Is there a complete gap above band 1 of a rhombohedral lattice with space group R3̄m?

An atom in the infinite continuum has H = −∇² + V with

V = 0.6 [cos(x + z) + cos(y − z) + cos(x − y − z)].

The coordinates are the phases bᵢ·r of the conventional cell's reciprocal basis, so ∇² = ∂x² + ∂x∂y + ∂y² + 0.25∂z², with energies in units of ħ²b₁²/2m. Reciprocal vectors G = (h, j, l) have integer entries with j + l − h divisible by 3, and |G|² = h² + hj + j² + 0.25l². Bound Δ = min E₂(k) − max E₁(k), over the whole Brillouin zone of the primitive cell. Γ is the point k = 0.

Bounds are rounded outwards (lower ones down, upper ones up), and squared distances are rounded up. Percentages and bounds on Δ come from the printed numbers, unless marked “before rounding” or “by slope”.

Term by term, V ≥ v = −(0.6×3) = −1.8. Treated as separate oscillators (uncertified), the wells give Δ ≈ 0.95.

well at (in units of π) | per primitive cell | V | curvatures κ | quanta √(2κ) | lowest level
(0, 0, 1) | 1 | −1.80 | 0.450, 0.900, 0.900 | 0.949, 1.34, 1.34 | 0.01

Symmetry and time reversal leave 1/12 of the zone, a polyhedron with corners (5/12, 5/12, 0), (0, 0, 3/2), (0, 0, −3/2), (3/4, 0, −1/2), (1/4, 0, 3/2), (1/4, 0, −3/2), (2/3, 1/6, −1/2), (1/6, 1/6, 3/2) and (1/6, 1/6, −3/2), where |k|² ≤ 31/48. Plane waves up to a cutoff give upper bounds. On the rest H(k) ≥ d(G) = (|G| − |k|max)² − 1.8. If every d exceeds 0.9, subtracting Σ V|G⟩⟨G|V/(d − 0.9) over them (Schur) gives a lower matrix, whose levels below 0.9 are lower bounds at every k. Where a coarse search puts the edges, the two matrices give:

G² up to | waves | least d | E₁ at (0, 0, 3/2) | E₂ at (0, 0, 3/2)
4.25 | 27 | (√5 − 0.804)² − 1.8 ≈ 0.3 | ≤ −0.067, no lower bound | ≤ 0.297, no lower bound
7.25 | 69 | (√8 − 0.804)² − 1.8 ≈ 2.3 | [−0.1163, −0.1129] | [0.2284, 0.2304]
12 | 143 | (√13.25 − 0.804)² − 1.8 ≈ 6.2 | [−0.113775, −0.113766] | [0.229696, 0.229702]

With 143 waves, the symmetry points and corners show that Δ ≤ 0.23 + 0.114 = 0.344:

k | levels for V = 0 | E₁ | E₂
Γ | 0, 5/4 (×6) | [−0.399, −0.398] | [0.825, 0.826]
(1/2, 0, 1/2) | 5/16 (×2) | [−0.291, −0.290] | [0.288, 0.289]
(0, 1/2, 1) | 1/2 (×2) | [−0.195, −0.194] | [0.263, 0.264]
(0, 0, 3/2) | 9/16 (×2) | [−0.114, −0.113] | [0.229, 0.230]
(5/12, 5/12, 0) | 25/48 (×3) | [−0.208, −0.207] | [0.283, 0.284]
(3/4, 0, −1/2) | 5/8 (×3) | [−0.145, −0.143] | [0.268, 0.269]
(2/3, 1/6, −1/2) | 31/48 (×4) | [−0.154, −0.153] | [0.278, 0.279]

In between, use that H(k) − |k|² is affine in k. Cut the domain into seven cells and freeze the lowest state of each centre. Its energy is at least E₁ and convex in k, so the corners prove E₁ ≤ 0.299:

corners (worst 6 cells) | top Ritz value there
(5/12, 5/12, 0), (0, 0, 3/2), (0, 0, −3/2), (1/4, 0, −3/2) | 0.004, 0.299, 0.114, 0.127
(5/12, 5/12, 0), (0, 0, 3/2), (3/4, 0, −1/2), (1/4, 0, −3/2) | −0.078, 0.284, 0.006, 0.212
(5/12, 5/12, 0), (0, 0, 3/2), (3/4, 0, −1/2), (1/4, 0, 3/2) | −0.083, 0.138, 0.064, 0.005
(5/12, 5/12, 0), (0, 0, −3/2), (1/4, 0, −3/2), (1/6, 1/6, −3/2) | 0.074, 0.025, −0.060, −0.094
(5/12, 5/12, 0), (0, 0, 3/2), (1/4, 0, 3/2), (1/6, 1/6, 3/2) | 0.053, 0.039, −0.082, −0.091
(5/12, 5/12, 0), (3/4, 0, −1/2), (2/3, 1/6, −1/2), (1/6, 1/6, −3/2) | −0.089, −0.077, −0.125, 0.030

For E₂, cut the domain afresh, and in each cell add to the lower matrix a large multiple of the projector on the centre's lowest state. That has rank one, so the least eigenvalue μ is still at most E₂. For any point c, μ − |k − c|² is concave in k, so its least value at the corners bounds the whole cell. With rounded entries this gives E₂ ≥ −0.522:

corners (worst 6 cells) | μ there | c | squared distance to c | least difference
(5/12, 5/12, 0), (0, 0, 3/2), (0, 0, −3/2), (1/4, 0, −3/2) | 0.272, 0.048, 0.080, 0.066 | (0.12, 0, 0.01) | 0.386, 0.570, 0.585, 0.587 | −0.522
(5/12, 5/12, 0), (0, 0, 3/2), (3/4, 0, −1/2), (1/4, 0, −3/2) | 0.282, 0.063, 0.226, 0.062 | (0.13, 0, 0) | 0.376, 0.580, 0.447, 0.577 | −0.517
(5/12, 5/12, 0), (0, 0, 3/2), (3/4, 0, −1/2), (1/4, 0, 3/2) | 0.223, 0.115, 0.156, 0.155 | (0.37, 0, 0.53) | 0.266, 0.373, 0.410, 0.250 | −0.258
(5/12, 5/12, 0), (0, 0, 3/2), (1/4, 0, 3/2), (1/6, 1/6, 3/2) | 0.185, 0.177, 0.219, 0.220 | (0.21, 0.21, 0.76) | 0.273, 0.270, 0.175, 0.143 | −0.093
(5/12, 5/12, 0), (0, 0, −3/2), (1/4, 0, −3/2), (1/6, 1/6, −3/2) | 0.191, 0.179, 0.207, 0.224 | (0.21, 0.21, −0.76) | 0.273, 0.270, 0.175, 0.143 | −0.091
(5/12, 5/12, 0), (3/4, 0, −1/2), (1/4, 0, −3/2), (1/6, 1/6, −3/2) | 0.211, 0.254, 0.196, 0.213 | (0.33, 0.2, −0.76) | 0.218, 0.150, 0.200, 0.171 | −0.007

Conversely, E₁ ≥ −0.113775 at (0, 0, 3/2) and E₂ ≤ 0.229702 at (0, 0, −3/2), so Δ ≤ 0.343477. The slack is the distance to that, as a share of its size. Now bisect the worst cell repeatedly, each half keeping its parent's bound if that is better. Here the corner values and distances aren't rounded. For comparison, the last column uses only that √(E + 1.8) has slope at most 1 in k, with at least as many cells.

cells | max E₁ ≤ | min E₂ ≥ | Δ ≥ | slack | time | Δ ≥, by slope
7 + 7 | 0.299 | −0.522 | −0.821 | 339% | 67 ms | −4.423
40 + 40 | −0.004 | 0.105 | 0.109 | 68% | 0.6 s | −1.604
200 + 200 | −0.104 | 0.225 | 0.329 | 4.2% | 4.4 s | −0.589
800 + 800 | −0.113764 | 0.229696 | 0.343460 | 0.0049% | 23 s | −0.129

So 0.343460 ≤ Δ ≤ 0.343477, and the gap is complete. Before rounding, the cutoff's uncertainty in the two levels behind the upper bound makes up 83% of this interval. Discarding the cells whose bounds rule them out puts the maximum within 0.046 of (0, 0, 3/2) and the minimum within 0.012 of (0, 0, −3/2), up to symmetry. The oscillator estimate is about 2.8 times the gap.

The same proof at other depths gives:

V scaled by | max E₁ | min E₂ | Δ
0.25 | [0.522, 0.543] | [0.365, 0.367] | [−0.178, −0.155]
0.5 | [0.354, 0.371] | [0.378, 0.379] | [0.007, 0.025]
0.75 | [0.134, 0.145] | [0.336, 0.352] | [0.191, 0.218]
1 | [−0.113775, −0.113764] | [0.229696, 0.229702] | [0.343460, 0.343477]

The gap opens between 0.25 and 0.5 times this depth.